Delsarte–Yudin and Cohn–Woo three-point bounds for 6 particles on the sphere S³ with the Riesz repulsion 1/r⁵

N = 6 classical particles lie on the unit sphere in ℝ⁴, and r is the chord between two. The energy E sums 1/r⁵ over all 15 pairs, and E₀ is its minimum.

Bounds are rounded outwards (lower ones down, upper ones up). The percentages that pairs and triples leave or close come from the printed bounds.

With t = x·y = 1 − r²/2, a pair has f(t) = 1/(2 − 2t)^(5/2). The zonal polynomials of S³ are P₁ = t, P₂ = (4t² − 1)/3, P₃ = 2t³ − t, P₄ = (16t⁴ − 12t² + 1)/5, … By the addition theorem, each structure factor S_k = 1 + (1/3) Σ_pairs P_k(t) is a sum of squares. For h = Σ c_k P_k,
E = 18 c₀ − 3 h(1) + Σ_pairs (f − h) + 3 Σ_(k≥1) c_k S_k,
so E₀ ≥ 18 c₀ − 3 h(1) if h ≤ f and c₁, c₂, … ≥ 0.

Where should h touch f? The uniform moments are ⟨t^j⟩ = 0, 1/4, 0, … If S₁ to S_m vanished, a particle's 5 partners would have Σ t^j = 6⟨t^j⟩ − 1 = −1, 1/2, −1, … up to j = m. Rule m, the Gauss or Radau quadrature for these sums, puts w partners at each root t of a polynomial. As f's derivatives are nonnegative, its Hermite interpolant there is an h ≤ f. Each has c_k ≥ 0, and proves E₀ ≥ 3 Σ w f. The last column is the rule's own 1 + Σ w P_(m+1)(t), which no real configuration can make negative. All entries are calculated from the unrounded t and w.
m | polynomial | t (w) | f(t) | lower bound | S_(m+1)
1 | 5t + 1 | −1/5 (5) | 0.1121 | 1.680 | −0.40
2 | (t + 1)(8t + 1) | −1 (0.43), −1/8 (4.57) | 0.03125, 0.1317 | 1.846 | 1.1
At m = 3, 2t² + 6t + 1 has a root outside (−1, 1). Rule 2 has S₄ = 2.2, S₅ = 0.047, S₆ = 1.0, S₇ = 1.1, S₈ = 1.6, and nothing negative up to k = 14, so by duality those degrees add nothing.

For an explicit h of degree 2, round the nodes to −1, −0.1, −0.1 (doubled where h is tangent). Calculated unrounded and shown to 4 decimals, f's divided differences are
order 0: 0.0313, 0.1393, 0.1393
order 1: 0.1201, 0.3166
order 2: 0.2184
h = 0.0313 + 0.1201(t + 1) + 0.2184(t + 1)(t + 0.1)
= 0.1731 + 0.3603t + 0.2184t²
= 0.2277 + 0.3603 P₁ + 0.1638 P₂.
Here f − h = (t + 1)(t + 0.1)² f⁽³⁾(ξ)/6 ≥ 0, h(1) = 0.7518 and E₀ ≥ 1.84.

Could real particles follow rule 2? Call its shells A, B. The polynomials ℓ_a = Σ ℓ_ak P_k that are 1 on shell a and 0 on the others are −0.1429 − 1.1429 P₁, 1.1429 + 1.1429 P₁. Sums of their products would be uniform averages, so a pair in shell c, at t, would carry 6 Σ ℓ_ak ℓ_bk P_k(t)/n_k − ℓ_a(1)δ_bc − ℓ_b(1)δ_ac triangles with the other sides a and b, where n_k = 1, 4 counts harmonics. The table uses the unrounded t and ℓ.
ab on c | Gram determinant | count
AA on A | −4 | 0.735
AB on A | −1.266 | −1.306
BB on A | −0.063 | 5.878
AA on B | −1.266 | −0.122
AB on B | −0.063 | 0.551
BB on B | 0.949 | 3.02
The count is negative for AB on A and AA on B. The count is positive, although a negative determinant forbids the triangle, for AA on A, BB on A and AB on B.

For three distinct particles x, y, z let u = x·y, v = x·z, p = y·z − uv and q = (1 − u²)(1 − v²). The zonal polynomials of the azimuths about x become Q₀ = 1, Q₁ = p, Q₂ = (3p² − q)/2, Q₃ = (5p³ − 3pq)/2, Q₄ = (35p⁴ − 30p²q + 3q²)/8, Q₅ = (63p⁵ − 70p³q + 15pq²)/8, … Averaged over triples, M_k[i, j] = 4⟨u^i v^j Q_k⟩ + ⟨u^(i+j) (1 − u²)^k⟩ is positive semidefinite, by the same addition theorem, and the Gram determinant requires q ≥ p². A semidefinite program adds this up to total degree D, and interval arithmetic verifies its bound.
D | moments | nearest shells t (w) with w > 0.06, uncertified | lower bound | seconds
4 | 10 | −1 (0.4), −0.38 (0.9), −0.07 (3.7) | 1.9013 | 0.1
6 | 22 | −0.85 (0.6), −0.2 (2.4), 0.0001 (2) | 1.9301 | 0.2
8 | 40 | −0.89 (0.3), −0.5 (1.1), −0.07 (3.1), 0.05 (0.5) | 1.95535 | 0.1
10 | 66 | −1 (0.3), −0.58 (0.1), −0.36 (1.9), −0.004 (2.8) | 1.95979 | 1.3
12 | 101 | −1 (0.3), −0.37 (1.9), −0.005 (2.8) | 1.95985 | 3.0
14 | 146 | −1 (0.3), −0.4 (0.7), −0.34 (1.2), −0.004 (2.7) | 1.96022 | 5.1

The best of 1000 numerical descents has, numerically, 2 kinds of site (4 + 2). Its pairs lie at t = −1 (×1), −1/3 (×6), 0 (×8), where f = 0.03125, 0.08611, 0.1768. Its verified energy gives 1.96022 ≤ E₀ ≤ 1.96216. Pairs alone leave 5.9% of the upper bound. Triples close 47.6% of that at D = 4, 72.4% at D = 6, 94.1% at D = 8, 98.0% at D = 10, 98.0% at D = 12 and 98.3% at D = 14, leaving 0.099%.

At D = 6 the gain over pairs (uncertified) falls to 27% without M₁ and 42% without M₂. It stays above 95% without any one of q ≥ p², M₀ and M₃. At D = 14, S₁ to S₄ are 0.00032, 0.051, 1.3, 1.7 in the relaxed optimum and 0, 0.074, 1.2, 1.8 in the trial. On the trial, the certificate's slack comes from M₂ (68%), M₀ (14%), M₄ (12%), penalized triangles (6%) and smaller terms (under 1%). No pair's slack can exceed the gap, so interval bounds on it show that a ground state has every r in [0.65, 0.67] or [1.18, 2].